Replacing the long-range repulsion in a 14-dot piece of the square lattice by a short-range lower bound

The dots, with one orbital each, lie on a square grid:

     1   2   3   4
 5   6   7   8   9  10
11  12          13  14

The 18 nearest-neighbour bonds are 1–2–3–4, 5–6–7–8–9–10, 11–12, 13–14, 1–6, 2–7, 3–8, 4–9, 5–11, 6–12, 9–13 and 10–14. The Hamiltonian is H = −t Σ hᵢⱼ + U Σ nᵢ↑nᵢ↓ + Σ Vᵢⱼnᵢnⱼ, where hᵢⱼ = Σσ (c†ᵢσ cⱼσ + h.c.) hops along a bond. Here t = 1 and U = 4, so energies are in units of t. The last sum has each pair of dots once. At r spacings apart, Vᵢⱼ is 1.6/r rounded to 0.01.

E₀ is the lowest energy of this finite extended Hubbard model with three electrons. How much of the repulsion can a short-range model keep, while staying below it as an operator?

Bounds are rounded outwards (lower ones down, upper ones up), and the uniform repulsion W is rounded down. Errors come from the printed numbers.

Up to one-body terms the repulsion is ½Σᵢⱼ Vᵢⱼnᵢnⱼ, with Vᵢᵢ = U. Some of its rows are:
dot 1: 4.00, 1.60, 0.80, 0.53, 1.13, 1.60, 1.13, 0.72, 0.51, 0.39, 0.72, 0.80, 0.44, 0.36
dot 2: 1.60, 4.00, 1.60, 0.80, 0.72, 1.13, 1.60, 1.13, 0.72, 0.51, 0.57, 0.72, 0.57, 0.44
dot 5: 1.13, 0.72, 0.51, 0.39, 4.00, 1.60, 0.80, 0.53, 0.40, 0.32, 1.60, 1.13, 0.39, 0.31
dot 6: 1.60, 1.13, 0.72, 0.51, 1.60, 4.00, 1.60, 0.80, 0.53, 0.40, 1.13, 1.60, 0.51, 0.39
dot 7: 1.13, 1.60, 1.13, 0.72, 0.80, 1.60, 4.00, 1.60, 0.80, 0.53, 0.72, 1.13, 0.72, 0.51
dot 11: 0.72, 0.57, 0.44, 0.36, 1.60, 1.13, 0.72, 0.51, 0.39, 0.31, 4.00, 1.60, 0.40, 0.32

Put xᵢ = nᵢ − ρᵢ, with ρ = (0.14, 0.22, 0.22, 0.14, 0.22, 0.33, 0.2, 0.2, 0.33, 0.22, 0.2, 0.19, 0.19, 0.2) rounded from the symmetry-averaged density of H's numerical ground state, so that Σxᵢ = 0; all eigenvalues below are on such neutral vectors. If V − W is positive semidefinite on them, dropping ½x·(V − W)x can only lower the energy. This is Onsager's argument, and it leaves the repulsion W and a one-body potential. The simpler model's ground state, tried in the full H, also gives an upper bound. A uniform on-site W can be as large as V's least eigenvalue, 1.678, whose charge pattern is (0.23, −0.36, 0.36, −0.23, 0.11, −0.35, 0.41, −0.41, 0.35, −0.11, −0.06, 0.10, −0.10, 0.06). With W = 1.67, the dropped term's mean in H's numerical ground state is spread over V's eigenvectors as follows.

eigenvalue v | ⟨x²⟩ along it | ½(v − 1.67)⟨x²⟩
1.678 | 0.2272 | 0.001
1.854 | 0.2461 | 0.023
1.924 | 0.2227 | 0.028
2.178 | 0.1935 | 0.049
2.226 | 0.1920 | 0.053
2.510 | 0.2202 | 0.092
2.629 | 0.1913 | 0.092
2.901 | 0.2248 | 0.138
2.922 | 0.1987 | 0.124
3.502 | 0.1713 | 0.157
3.850 | 0.1647 | 0.180
5.253 | 0.1021 | 0.183
7.460 | 0.0531 | 0.154

A small semidefinite program then chooses, for each of three ranges, a W that is positive semidefinite on neutral vectors and makes that mean nearly least, and V − W ⪰ 0 is checked exactly after rounding. The table has one entry of each symmetry class where some W isn't 0.

dot or pair | V | W on-site | W up to one bond | W up to two bonds
1 | 4.00 | 2.26 | 2.56 | 2.95
2 | 4.00 | 1.52 | 2.57 | 3.04
5 | 4.00 | 2.31 | 2.60 | 3.15
6 | 4.00 | 1.17 | 2.29 | 2.91
7 | 4.00 | 1.74 | 2.31 | 2.84
11 | 4.00 | 1.72 | 3.07 | 3.40
12 | 4.00 | 2.20 | 2.51 | 3.15
1–2 | 1.60 | 0 | 0.44 | 0.70
1–6 | 1.60 | 0 | 0.29 | 0.57
2–3 | 1.60 | 0 | 0.48 | 0.76
2–7 | 1.60 | 0 | 0.23 | 0.62
5–6 | 1.60 | 0 | 0.21 | 0.70
5–11 | 1.60 | 0 | 0.57 | 0.92
6–7 | 1.60 | 0 | 0.30 | 0.57
6–12 | 1.60 | 0 | 0.22 | 0.69
7–8 | 1.60 | 0 | 0.37 | 0.64
11–12 | 1.60 | 0 | 0.52 | 0.94
1–3 | 0.80 | 0 | 0 | 0.07
1–5 | 1.13 | 0 | 0 | 0.26
1–7 | 1.13 | 0 | 0 | 0.16
1–12 | 0.80 | 0 | 0 | −0.03
2–6 | 1.13 | 0 | 0 | 0.23
2–8 | 1.13 | 0 | 0 | 0.26
5–7 | 0.80 | 0 | 0 | −0.02
5–12 | 1.13 | 0 | 0 | 0.38
6–8 | 0.80 | 0 | 0 | 0.04
6–11 | 1.13 | 0 | 0 | 0.36
7–12 | 1.13 | 0 | 0 | 0.24

Each interacting model's energy is certified by Cholesky factorization in every spin sector, in about 0.2 s. The best determinant found gives −5.144, which is 0.138 above the last row's upper bound. Errors are measured from that bound, as shares of this correlation energy.

W | largest eigenvalue of V − W | dropped term's mean in H's state | Σ⟨nᵢ↑nᵢ↓⟩ in the simpler model | E₀ ≥ | E₀ ≤ | lower bound's error
none (Hartree) | 7.46 | 3.285 | 0.14 | −8.770 | −4.964 | 2528%
uniform on-site | 5.79 | 1.274 | 0.08 | −6.641 | −5.170 | 985%
on-site | 5.63 | 1.136 | 0.09 | −6.506 | −5.165 | 887%
up to one bond | 4.12 | 0.442 | 0.06 | −5.759 | −5.240 | 346%
up to two bonds | 2.31 | 0.157 | 0.05 | −5.444 | −5.276 | 117%
all of V | 0.00 | 0.000 | 0.05 | −5.283 | −5.282 | –

Cutting V off in the fluctuations x, while keeping the one-body potential, isn't safe. Taking U alone or U and the bonds' Vᵢⱼ as W leaves least eigenvalues of −2.32 and −2.01 in V − W, and gives energies of about −3.797 and −4.781, both above E₀.